Weighted Anderson clusters for a spin-½ Heisenberg strip with five sites, one square and one pendant spin per cell

Each cell n ∈ ℤ has spins aₙ, bₙ, cₙ, dₙ and fₙ of length ½ (ħ = 1), and

H = Σₙ [aₙ·bₙ + 0.5 aₙ·cₙ + bₙ·dₙ + bₙ·fₙ + dₙ·bₙ₊₁ + fₙ·bₙ₊₁].

Bound the ground-state energy per cell, e, by sharing each coupling among its copies in a finite cluster, equally and then optimally.

Gaps and percentage ranges come from the printed, rounded bounds, and the ranges are rounded outwards (lower ends down, upper ends up).

If the translates of K add up to H, then e is at least K's lowest level. All bounds are verified and rounded outwards. On the consecutive sites f₁, a₂, b₂, c₂, d₂, f₂, a₃, b₃ (written f₁…b₃), equal shares give

K = (1/2) (a₂·b₂ + a₃·b₃ + a₂·c₂ + f₁·b₂ + f₂·b₃) + b₂·d₂ + b₂·f₂ + d₂·b₃.

The sectors of K begin at −2.222 for total spin 0 (14 multiplets), −2.3134 for 1 (28), −1.875 for 2 (20), −0.733 for 3 (7) and 1.375 for 4 (1). So e ≥ −2.314.

The lowest multiplet has ⟨a₂·b₂⟩ = −0.14 and ⟨a₃·b₃⟩ = −0.29; ⟨f₁·b₂⟩ = −0.24 and ⟨f₂·b₃⟩ = −0.35. To first order, moving part of a positive coupling to a copy with a higher mean raises the level. Optimizing and rounding gives

K = 0.7 a₂·b₂ + 0.3 a₃·b₃ + 0.5 a₂·c₂ + b₂·d₂ + b₂·f₂ + d₂·b₃ + 0.7 f₁·b₂ + 0.3 f₂·b₃.

The sectors of K begin at −2.221 for total spin 0, −2.2895 for 1, −1.883 for 2, −0.872 for 3 and 1.375 for 4. So e ≥ −2.290. This cluster's −2.289 in the table below uses the shares before rounding.

Matrix-product states of bond dimension χ give e ≤ −1.742 (χ = 2), −1.953 (χ = 4), −1.960 (χ = 8) and −1.961 (χ = 16 to 48). For 12 of the 32 clusters tried, picked by their results, the table has the lower bound with equal shares, that level's total spin, and the bound with optimized shares. A gap is the distance to −1.961 as a fraction of |e| ≈ 1.961.

cluster | spins | states | equal shares | total spin | gap | optimized | gap | time
d₁…f₂ | 7 | 128 | −2.008 | 3/2 | 2.4% | −2.008 | 2.4% | 0.03 s
a₁…c₂ | 8 | 256 | −2.451 | 0 | 25% | −2.451 | 25% | 0.02 s
b₁…d₂ | 8 | 256 | −2.343 | degenerate | 19% | −2.329 | 19% | 0.04 s
c₁…f₂ | 8 | 256 | −2.008 | degenerate | 2.4% | −2.008 | 2.4% | 0.01 s
d₁…a₃ | 8 | 256 | −2.008 | degenerate | 2.4% | −2.008 | 2.4% | 0.01 s
f₁…b₃ | 8 | 256 | −2.314 | 1 | 18% | −2.289 | 17% | 0.08 s
c₁…a₃ | 9 | 512 | −2.008 | degenerate | 2.4% | −2.008 | 2.4% | 0.02 s
a₁…f₂ | 10 | 1024 | −2.122 | 1 | 8.2% | −2.008 | 2.4% | 0.2 s
d₁…d₃ | 11 | 2048 | −2.071 | 3/2 | 5.6% | −2.005 | 2.2% | 0.3 s
d₁…f₃ | 12 | 4096 | −1.987 | 2 | 1.3% | −1.984 | 1.2% | 0.4 s
c₁…f₃ | 13 | 8192 | −1.987 | degenerate | 1.3% | −1.984 | 1.2% | 0.6 s
d₁…b₄ | 14 | 16384 | −2.085 | 2 | 6.3% | −1.984 | 1.2% | 2 s

So −1.984 ≤ e ≤ −1.961. The lower bound comes from the row d₁…b₄, whose shares are listed below. The cluster a₁…c₂, which cuts d₀·b₁, f₀·b₁ on the left and b₂·d₂, b₂·f₂ on the right, leaves an optimized gap of 0.490, which is 10 times the 0.047 of c₁…f₂, which cuts a₁·c₁, b₁·d₁, b₁·f₁ on the left and d₂·b₃, f₂·b₃ on the right. On d₁…d₃ optimizing gains 0.066. With the rest kept equal, reweighting aₙ·bₙ, bₙ·dₙ, dₙ·bₙ₊₁ and fₙ·bₙ₊₁ alone recovers 83% of the unrounded gain; aₙ·cₙ alone, 0.5% (separate gains need not add up).

On d₁…b₄, the rounded shares below, listed from left to right, prove e ≥ −1.984. At the optimum, some state of the lowest level gives all copies of a term one mean. The means are uncertified.

term | copies' means at equal shares | new shares | common mean at the optimum | trial state
aₙ·bₙ | −0.19, −0.19, −0.45 | 0.49, 0.51, 0 | −0.266 | −0.267
aₙ·cₙ | −0.68, −0.69 | 0.25, 0.25 | −0.625 | −0.627
bₙ·dₙ | −0.40, −0.41 | 0.52, 0.48 | −0.352 | −0.345
bₙ·fₙ | −0.40, −0.41 | 0.52, 0.48 | −0.352 | −0.345
dₙ·bₙ₊₁ | −0.31, −0.28, −0.38 | 0.45, 0.54, 0.01 | −0.350 | −0.345
fₙ·bₙ₊₁ | −0.31, −0.28, −0.38 | 0.45, 0.54, 0.01 | −0.350 | −0.345

The classical energy is −1.375, so fluctuations deepen it by 42.6 to 44.3%. Linear spin-wave theory gives −1.9077, above [−1.984, −1.961].

With coupling J on aₙ·bₙ, bₙ·dₙ, bₙ·fₙ, dₙ·bₙ₊₁ and fₙ·bₙ₊₁, the cluster f₁…b₃ has these rounded best shares. The upper bounds use χ ≤ 16.

J | equal-share bound | shares of aₙ·bₙ | fₙ·bₙ₊₁ | e ≥ | e ≤
0.25 | −0.855 | 0.2, 0.05 | 0.15, 0.1 | −0.843 | −0.753
0.5 | −1.340 | 0.4, 0.1 | 0.3, 0.2 | −1.323 | −1.147
1.5 | −3.293 | 1, 0.5 | 1, 0.5 | −3.265 | −2.791
2 | −4.275 | 1.25, 0.75 | 1.25, 0.75 | −4.244 | −3.631